Gap of a valence-bond solid of spins 2 and 3

An infinite chain repeats the sites A, B, C, of spins 2, 2, 3. H = Σhᵢ has P(4) on AB, P(3) + P(4) + 2P(5) on BC and P(3) + 3P(4) + 3P(5) on CA, where P(J) projects two neighbours on total spin J. Bound the bulk gap Δ.

All bounds are rounded outwards (lower ones down, upper ones up). The percentage width comes from the printed bounds, as does the percentage after “at least”, which is rounded down.

The ground state Ω has n = 1, 3, 3 spin-½ singlets on AB, BC, CA, which caps J at 3, 2, 2, and is unique by the AKLT argument. With x = Sᵢ·Sᵢ₊₁:
AB: J = 0, 1, 2, 3, 4 has x = −6, −5, −3, 0, 4, so h = (x + 6)(x + 5)(x + 3)x/2520
BC: J = 1, 2, 3, 4, 5 has x = −8, −6, −3, 1, 6, so h = (x + 8)(x + 6)(5x² − 38x + 93)/3780
CA: J = 1, 2, 3, 4, 5 has x = −8, −6, −3, 1, 6, so h = −(x + 8)(x + 6)(x² + 38x − 399)/7560

Upper bounds. The single mode ΣuᵢSᵢᶻΩ is orthogonal to Ω. Sᵢᶻ raises a bond's total spin J by at most 1, so the bond costs K|uᵢ − uᵢ₊₁|², with K the product of the top J's probability, the mean squared matrix element and the first penalty. Correlations are ⟨SᵢᶻSⱼᶻ⟩ = (Sᵢ+1)(Sⱼ+1)/3 times −n/(n+2) for each bond between.
bond | J: probability | squared element | K | −n/(n+2)
AB | 0: 1/10, 1: 27/100, 2: 7/20, 3: 7/25 | 3 → 4: 3/7 | 3/25 | −1/3
BC | 1: 3/5, 2: 2/5 | 2 → 3: 6/5 | 12/25 | −3/5
CA | 1: 3/5, 2: 2/5 | 2 → 3: 6/5 | 12/25 | −3/5
For uᵢ = (−1)ⁱ a cell has energy 108/25 and squared norm 334/11, so Δ ≤ 594/4175. Multiplying uᵢ by 4, 4, 1 on A, B, C changes these to 792/25 and 2524/11, so Δ ≤ 0.139. Optimizing a plane wave that alters Ω's matrix-product tensors on 1, 2, 3 sites (22, 104, 614 parameters, 2 s) gives Δ ≤ 0.139, 0.110, 0.1072 at a phase per cell of π. On 2 sites, waves with Sᶻ = 0, 1, 2 give 0.110, 0.110, 0.302.

On three sites the penalized spins of the two bonds overlap by 6j symbols. The lowest sectors of h₁ + h₂ with several states in which both bonds can be penalized:
sites | total spin | bond spins | overlaps | least nonzero level
ABC | 1 | 4 × 3 | [[1/√70]] | 70E² − 140E + 69 = 0, E = (70 − √70)/70
ABC | 2 | 4 × 3,4 | [[√21/14,1/14]] | (E − 1)(98E² − 196E + 87) = 0, E = (14 − √22)/14
ABC | 3 | 4 × 3,4,5 | [[√385/35,√55/35,√5/70]] | (E − 1)(490E³ − 1960E² + 2273E − 627) = 0, E = 0.4000
ABC | 4 | 4 × 3,4,5 | [[√231/21,3/7,1/√84]] | (E − 1)(294E³ − 1176E² + 1255E − 165) = 0, E = 0.1524
BCA | 1 | 3 × 3 | [[2/5]] | 3/5
BCA | 2 | 3,4 × 3,4 | [[7/10,√21/14], [√21/14,1/14]] | 1225E⁴ − 7350E³ + 13556E² − 8499E + 1080 = 0, E = 0.1682
BCA | 3 | 3,4,5 × 3,4,5 | [[19/60,√7/4,√77/42], [√7/4,41/140,√11/70], [√77/42,√11/70,1/210]] | 0.7273
BCA | 4 | 3,4,5 × 3,4,5 | [[−7/12,√231/28,√11/6], [√231/28,87/140,3√21/70], [√11/6,3√21/70,1/30]] | 882E⁴ − 9702E³ + 38315E² − 63896E + 37515 = 0, E = 1.382
CAB | 1 | 3 × 4 | [[1/√70]] | 70E² − 140E + 69 = 0, E = (70 − √70)/70
CAB | 2 | 3,4 × 4 | [[√21/14], [1/14]] | 98E³ − 490E² + 674E − 261 = 0, E = 0.6694
CAB | 3 | 3,4,5 × 4 | [[√385/35], [√55/35], [√5/70]] | (E − 3)(980E³ − 4900E² + 6417E − 1881) = 0, E = 0.4121
CAB | 4 | 3,4,5 × 4 | [[√231/21], [3/7], [1/√84]] | (E − 3)(588E³ − 2940E² + 3463E − 495) = 0, E = 0.1654
Over all sectors, listed or not, the nonzero levels are at least 0.1524 on ABC; 0.1681 on BCA; 0.1653 on CAB. As H² ≥ Σ(hᵢ + hᵢ₊₁)² − Σhᵢ², and h² is at most its largest weight times h, H² ≥ γH holds with γ, set by CA, equal to 0.1681 + 0.1653 − 3, which is not positive.

Lower bounds. Let εₘ be the least nonzero level of m consecutive terms with open ends. Terms more than 1 apart commute, so their products are ≥ 0, and ‖h‖ ≤ 3. Squaring the block and adding its translates, as Knabe did, then gives Δ ≥ (mεₘ − 3)/(m − 1), which no length below makes positive. More flexibly, a semidefinite program makes Σᵢⱼhᵢhⱼ/(m − |i − j|) − γΣhᵢ/m + Y⊗1 − 1⊗Y ≥ 0 on the block, where Y acts on the excited states of m − 1 terms, within each total spin. Over all translates Y cancels and only distant products are missing, so H² ≥ γH and Δ ≥ γ.
m | largest matrix | εₘ ≥ | its total spin and sites | unknowns in Y | γ | seconds
2 | 5 | 0.1524 | 4, ABC | 7 | fails (≈ −0.73) | 0.06
3 | 22 | 0.1423 | 2, ABCA | 126 | fails (≈ −0.018) | 0.3
4 | 97 | 0.1232 | 4, ABCAB | 2688 | 0.0983 | 9
5 | 433 | 0.1272 | 1, ABCABC | – | not run | 2

What mattered at m = 4. Each version of that inequality is limited by a worst block state (uncertified), whose products at distance 0, 1, … add up to about the best γ, in units of its energy. With Y = 0 it has 14, 36, 35, 15% of its energy on successive terms, whereas Y forces equal shares, on average over where the block starts.
version | % of its energy in the leading parts of h | products by distance | γ
Y = 0 | CA(3): 33, BC(3): 32, AB(4): 29, BC(4): 4, the rest: 2 | 1.041, −1.335, 0.187, 0.002 | none
no products beyond distance 1 | AB(4): 31, CA(3): 30, BC(3): 29, BC(4): 6, the rest: 4 | 1.073, −1.276 | none
full | CA(3): 34, BC(3): 33, AB(4): 28, BC(4): 3, the rest: 2 | 1.0321, −1.0892, 0.1515, 0.0040 | 0.0983

So 0.0983 ≤ Δ ≤ 0.1072, a width of 8.3% of the upper bound. The bound from the best explicit u above is too high by at least 29%.